Cutting planes from counting electrons and coupling spins: the π and unpaired electrons of triplet meta-benzyne with its C6–H10 bond stretched to 2.05 Å

Triplet meta-benzyne (C₆H₄, SMILES [c]1c[c]ccc1, with its heavy atoms numbered from the left), with its C6–H10 bond stretched from 1.08 to 2.05 Å. Bond lengths in Å: C1–C2, C2–C3, C3–C4, C1–C6 1.37; C4–C5, C5–C6 1.39. We keep 8 electrons in 8 delocalized ROHF/6-31G orbitals of the triplet, named by their main parts, and freeze the other 32. Filled in the mean field: 1 = π(C1–C2–C3) + π(C1–C6–C5) + π(C3–C4–C5), 2 = π(C1–C6–C5) − π(C3–C4–C5), 3 = π(C1–C2–C3) − π(C1–C6–C5). Half filled: 4 = sp(C1) + sp(C3), 5 = sp(C1) − sp(C3). Empty: 6 = π*(C4–C5–C6) − π*(C2–C1–C6) − π*(C2–C3–C4), 7 = π*(C2–C1–C6) − π*(C2–C3–C4), 8 = π*(C4–C5–C6) + π*(C2–C1–C6) + π*(C2–C3–C4).

H = Σ h_pq E_pq + ½ Σ (pq|rs)(E_pq E_rs − δ_qr E_ps), where E_pq = a_p†a_q + b_p†b_q, and a and b annihilate up and down electrons. Our bounds are for this finite model, defined by these rounded integrals, with h_pq = h_qp, (pq|rs) = (qp|rs) = (rs|pq) and all others zero. Repulsion integrals under 12 were replaced by their mean field. All energies are in millihartree.
h11 = −2438, h22 = −2311, h33 = −2257, h44 = −2337, h55 = −2273, h66 = −2034, h77 = −2099, h88 = −1908, h12 = −15, h13 = −97, h16 = −49, h18 = 58, h27 = 120, h36 = 14, h37 = −32, h38 = 46, h45 = 24, h68 = 115
(11|11) = 309, (11|22) = 304, (11|33) = 304, (11|44) = 278, (11|55) = 279, (11|66) = 312, (11|77) = 312, (11|88) = 315, (22|22) = 325, (22|33) = 276, (22|44) = 286, (22|55) = 289, (22|66) = 290, (22|77) = 330, (22|88) = 314, (33|33) = 324, (33|44) = 262, (33|55) = 261, (33|66) = 329, (33|77) = 289, (33|88) = 312, (44|44) = 398, (44|55) = 391, (44|66) = 267, (44|77) = 311, (44|88) = 298, (55|55) = 392, (55|66) = 267, (55|77) = 312, (55|88) = 299, (66|66) = 350, (66|77) = 297, (66|88) = 328, (77|77) = 351, (77|88) = 331, (88|88) = 338
(12|12) = 88, (13|13) = 89, (16|16) = 48, (17|17) = 48, (18|18) = 37, (23|23) = 23, (26|26) = 52, (27|27) = 80, (28|28) = 48, (36|36) = 81, (37|37) = 50, (38|38) = 47, (45|45) = 202, (47|47) = 16, (48|48) = 14, (57|57) = 13, (67|67) = 26, (68|68) = 106, (78|78) = 111
(22|16) = 30, (22|17) = −15, (22|28) = −20, (22|38) = −24, (33|16) = −29, (33|17) = 16, (33|28) = 21, (33|38) = 24, (33|45) = −12, (44|12) = 15, (44|13) = 50, (44|16) = 23, (44|18) = −29, (44|27) = −65, (44|36) = −14, (44|37) = 14, (44|38) = −21, (44|68) = −59, (55|13) = 47, (55|16) = 26, (55|18) = −28, (55|27) = −61, (55|37) = 17, (55|38) = −24, (55|68) = −56, (66|16) = −33, (66|38) = 32, (77|16) = 34, (77|38) = −34
(12|26) = 57, (12|27) = −30, (12|36) = −31, (12|37) = −55, (12|45) = 85, (12|68) = −20, (12|78) = 92, (13|26) = −31, (13|27) = −56, (13|36) = −57, (13|37) = 30, (13|45) = −21, (13|68) = −90, (13|78) = −21, (16|23) = −16, (16|38) = −45, (17|23) = −29, (17|28) = 46, (17|45) = −44, (17|67) = 33, (18|27) = 35, (18|36) = −34, (23|28) = −23, (23|38) = 21, (23|45) = 21, (23|67) = −19, (24|47) = −12, (26|37) = −43, (26|45) = 64, (26|68) = 19, (26|78) = 69, (27|36) = 14, (27|45) = −16, (27|68) = 67, (27|78) = −19, (28|45) = −40, (28|67) = 34, (36|45) = −17, (36|68) = 67, (36|78) = −20, (37|45) = −64, (37|68) = −19, (37|78) = −67, (45|67) = −31, (45|78) = 105, (47|58) = 12, (48|57) = 12

How far can a lower bound on the energy E of the lowest triplet be raised by linear inequalities that can be derived by hand, with no new matrix conditions? The variational 2-RDM (two-electron reduced density matrix) lower bound, or bootstrap, is a semidefinite program. Its unknowns are the one- and two-body moments (expectation values), and it minimizes ⟨H⟩ under conditions that the true state meets. The moments that it finds, the minimizer, need not be those of any state. They can be taken real, and averaged over spin rotations and the changes of orbitals' signs that leave H unchanged. For an open shell, averaging over rotations makes the program smaller but the bound weaker. We start with the sum rules ⟨N⟩ = 8, ⟨E_pq N⟩ = 8⟨E_pq⟩ and ⟨S²⟩ = 2, and with ⟨O†O⟩ ≥ 0 for every O that removes two electrons (the P condition), adds two (Q) or moves one (G). At each step we try several further conditions, and keep the cheapest that gains at least two thirds as much as the best.

For orbital 1, say, n1 = E11, q1 = n1 − 1, S1 is its spin, and s1 and d1 project on single and double occupation. A configuration lists the number of electrons in each orbital. The upper bound comes from a truncated configuration-interaction (CI) trial state, here CISD (up to two electrons moved from 22211000), at −11095.553. Its main configurations, with their weights rounded down, are 22211000 91.2%, 21111110 2.1%, 22011200 1.6%, 20211020 1.5%, 12111101 1.0%, 11211011 1.0%. We build several such states with the help of full CI, which is affordable here, and pick one with a small error. Full CI also guides the search, by showing how much is left to gain. Numbers are computed in floating point unless they are called proved. Proved bounds are rounded outwards. Unproved energies and gains can be off by 1 in their last digit, as we round them so that they add up. Working uses the printed numbers, an expectation value given without working uses the unrounded moments, and a 0 may be a small number rounded.

Step 1. P, Q and G give −11124.119, which leaves a gap of 28.566. We show a few of the moments, rounded, in units of 10⁻³. We mostly pick ones that differ a lot from the trial state's, or that a test below depends on.
moment | meaning | trial state | minimizer
d8 | orbital 8 doubly occupied | 3 | 21
s4 | orbital 4 singly occupied | 1000 | 784
s5 | orbital 5 singly occupied | 1000 | 809
S1·S8 | spin correlation of orbital 1 and orbital 8 | 4 | 8
S3·S5 | spin correlation of orbital 3 and orbital 5 | −1 | 31
S5·S6 | spin correlation of orbital 5 and orbital 6 | 0 | 29
E54² | a pair from orbital 4 to orbital 5 | 0 | −160
Against the trial state, the minimizer changes the terms of H that move no electrons by +79.86. Among the others, it saves most on moving a pair from orbital 4 to orbital 5 (−32.39).

To find the numbered tests, we scan thousands of simple inequalities at the minimizer, and pick a few that it breaks, favouring short ones with a large estimated gain. For contrast, we sometimes add one that it meets.

(1) While orbital 5 holds one electron, the other orbitals have spin ½ or 3/2, to make 1 in all. Then S5·S = ½(S² + S5² − (S − S5)²) is 1 or −½. So S5·S ≤ s5.
⟨S5·S⟩ = ⟨¾ s5 + S1·S5 + S2·S5 + S3·S5 + S4·S5 + S5·S6 + S5·S7 + S5·S8⟩ = ¾(809) + 6 + 22 + 31 + 197 + 29 + 26 + 4 ≈ 922
⟨s5 − S5·S⟩ = 809 − 922 = −113, which is impossible. The trial state gives 0.5.

(2) W = S7·S8 − 3 S1·S8 vanishes unless orbital 8 has an unpaired electron. If only orbital 7 has one too, W ≥ −¾, and if only 1 has, W ≥ −¾. If both have, W is −½ in the quartet and ½ ± ½√13 in the doublets. So, rounding down, W ≥ −(11/8) s8.
⟨(11/8) s8 + S7·S8 − 3 S1·S8⟩ = (11/8)(11) + (−10) − 3(8) ≈ −18.9, which is impossible. The trial state gives 9.7. Mixing in 18.9/28.6 ≈ 66% of the trial state would repair it, so alone it can close at most that much of the gap.

(3) The spin of orbital 5 can couple to orbital 6 only while that holds one electron, and S5·S6 is −¾ in a singlet and ¼ in a triplet. So S5·S6 ≤ ¼ s6.
⟨¼ s6 − S5·S6⟩ = ¼(47) − 29 = −17.25, which is impossible. The trial state gives 8.3. So alone it can close at most 17.25/25.55 ≈ 68% of the gap.

A triangle inequality says that the probabilities of an occupation pattern on three spin orbitals and of its opposite have a nonnegative sum.
A condition's cost is its number of Lagrange multipliers: one for an equation or inequality, and r(r + 1)/2 for each spin block with r rows, which makes 6304 for P, Q and G. Its gain is the rise in the bound when we add it and solve again.
condition | cost | gain
(1) alone | 1 | 2.181
(2) alone | 1 | 0.265
(3) alone | 1 | 0.298
(1), (2) and (3) | 3 | 2.394
(1) for every choice of orbitals | 8 | 2.933
(3) for every choice of orbitals | 56 | 1.756
(2) for every choice of orbitals | 336 | 1.014
all triangle inequalities | 1120 | 0.113
We keep (1) alone, and the gap falls to 26.385.

Step 2.
moment | meaning | trial state | minimizer
d8 | orbital 8 doubly occupied | 3 | 20
s4 | orbital 4 singly occupied | 1000 | 882
S3·S4 | spin correlation of orbital 3 and orbital 4 | −1 | 30
S4·S6 | spin correlation of orbital 4 and orbital 6 | 0 | 27
E54² | a pair from orbital 4 to orbital 5 | 0 | −77

(4) The spin of orbital 4 can couple to orbital 6 only while that holds one electron. So S4·S6 ≤ ¼ s6.
⟨¼ s6 − S4·S6⟩ = ¼(47) − 27 = −15.25, which is impossible. The trial state gives 8.4. So alone it can close at most 15.25/23.65 ≈ 64% of the gap.

(5) Let T = S2 + S5 + S8, the spin of orbitals 2, 5 and 8, and X = s5 − s2 − s8. If just 5 is singly occupied, X = 1 and a spin is left over, so T² ≥ ¾. Otherwise X ≤ 0. So T² ≥ ¾X.
⟨T² − ¾X⟩ = ⟨(3/2) s2 + (3/2) s8 + 2 S2·S5 + 2 S2·S8 + 2 S5·S8⟩ = (3/2)(66) + (3/2)(12) + 2(−10) + 2(−8) + 2(−23) = 35, so it holds. The trial state gives 79.

(6) While orbital 4 holds one electron, the other orbitals have spin ½ or 3/2, to make 1 in all. Then S4·S = ½(S² + S4² − (S − S4)²) is 1 or −½. So S4·S ≤ s4.
⟨S4·S⟩ = ⟨¾ s4 + S1·S4 + S2·S4 + S3·S4 + S4·S5 + S4·S6 + S4·S7 + S4·S8⟩ = ¾(882) + 6 + (−5) + 30 + 221 + 27 + (−4) + 5 = 941.5
⟨s4 − S4·S⟩ = 882 − 941.5 = −59.5, which is impossible. The trial state gives 2.6.

(7) An odd number of electrons in orbital 5 leaves a net spin. With Y = q5 and T = S5 + 2 S8, Y + 2Tz is odd, so its square is at least 1, and averaging over rotations gives 3Y² + 4T² ≥ 3.
⟨Y²⟩ = ⟨1 − s5⟩ = 1000 − 907 = 93
⟨T²⟩ = ⟨¾ s5 + 3 s8 + 4 S5·S8⟩ = ¾(907) + 3(12) + 4(−23) ≈ 624
⟨3Y² + 4T² − 3⟩ = 3(93) + 4(624) − 3000 = −225, which is impossible. The trial state gives 257. So alone it can close at most 225/482 ≈ 47% of the gap.

condition | cost | gain
(4) alone | 1 | 0.332
(6) alone | 1 | 0.727
(7) alone | 1 | 0.054
(4), (6) and (7) | 3 | 0.860
(6) for every choice of orbitals | 8 | 0.752
(4) for every choice of orbitals | 56 | 1.014
(7) for every choice of orbitals | 56 | 0.084
(3) for every choice of orbitals | 56 | 1.014
(5) for every choice of orbitals | 168 | 0.000
(2) for every choice of orbitals | 336 | 0.718
We keep (6) alone, and the gap falls to 25.658.

Step 3.
moment | meaning | trial state | minimizer
d8 | orbital 8 doubly occupied | 3 | 20
q4 | excess electrons in orbital 4 | 0 | 44
s4 | orbital 4 singly occupied | 1000 | 937
S5·S8 | spin correlation of orbital 5 and orbital 8 | 0 | −22
E61E83 | electrons from orbital 1 to orbital 6 and from orbital 3 to orbital 8 | 144 | 217

(8) W = S5·S8 − 3 S1·S8 vanishes unless orbital 8 has an unpaired electron. If only orbital 5 has one too, W ≥ −¾, and if only 1 has, W ≥ −¾. If both have, W is −½ in the quartet and ½ ± ½√13 in the doublets. So, rounding down, W ≥ −(11/8) s8.
⟨(11/8) s8 + S5·S8 − 3 S1·S8⟩ = (11/8)(10) + (−22) − 3(7) = −29.25, which is impossible. The trial state gives 16.8. So alone it can close at most 29.25/46.05 ≈ 64% of the gap.

(9) The spin of orbital 8 can't pair fully with orbitals 2, 5, 6 and 7 at once. They have spin j ≤ 2, and its product with a spin ½ is at least −(j + 1)/2. So S8·(S2 + S5 + S6 + S7) ≥ −(3/2) s8.
⟨(3/2) s8 + S2·S8 + S5·S8 + S6·S8 + S7·S8⟩ = (3/2)(10) + (−7) + (−22) + (−9) + (−9) = −32, which is impossible. The trial state gives 15. So alone it can close at most 32/47 ≈ 68% of the gap.

(10) The spin of orbital 1 can couple to orbital 8 only while that holds one electron. So S1·S8 ≤ ¼ s8.
⟨¼ s8 − S1·S8⟩ = ¼(10) − 7 = −4.5, which is impossible. The trial state gives 1.1. So alone it can close at most 4.5/5.6 ≈ 80% of the gap.

condition | cost | gain
(8) alone | 1 | 0.207
(9) alone | 1 | 0.175
(10) alone | 1 | 0.238
(8), (9) and (10) | 3 | 0.299
(10) for every choice of orbitals | 56 | 0.508
(4) for every choice of orbitals | 56 | 0.508
(3) for every choice of orbitals | 56 | 0.508
(8) for every choice of orbitals | 336 | 0.439
all triangle inequalities | 1120 | 0.133
We keep (10) for every choice of orbitals, and the gap falls to 25.150.

One more scan finds no promising inequality that differs much from the earlier tests, so we stop.

Erdahl's T1 condition is ⟨O†O + OO†⟩ ≥ 0 for any sum O of products of three annihilators. The three-body terms cancel. T2 is like T1, but for products of a creator followed by two annihilators. T2′ extends T2 by letting each of its two squares add its own single annihilators, on any of the same orbitals, to O.
These three additions cost 58, and close 12% of the gap. Leaving out each addition in turn would lose 1.518, 0.221 and 0.508. For comparison, P, Q and G would leave 12.605 with all of T1 at a cost of 15792, or 5.817 with all of T2′ at a cost of 164856. On top of all of T2′, our inequalities would still gain 0.025, so it doesn't imply them all.

For the member of the multiplet with Sz = S, which S₊ annihilates, instead of the average over rotations, P, Q and G alone would cost 18200 and leave an energy gap of 18.135.

For the conditions that we kept, the Lagrange multipliers write H as a constant plus terms with nonnegative expectation values (a sum-of-squares certificate, too long to print). Rounding them and the trial state, checking in exact arithmetic and rounding the result outwards proves −11120.704 ≤ E ≤ −11095.553.
Evaluating the certificate in the trial state shows where the remaining gap is, rounded so as to add up: 5.268 in P, 2.432 in Q, 16.948 in G, 0.015 in (1), 0.043 in (6) and 0.444 in (10) for every choice of orbitals. Full CI gives −11100.250, so 4.697 of the gap is the trial state's own error.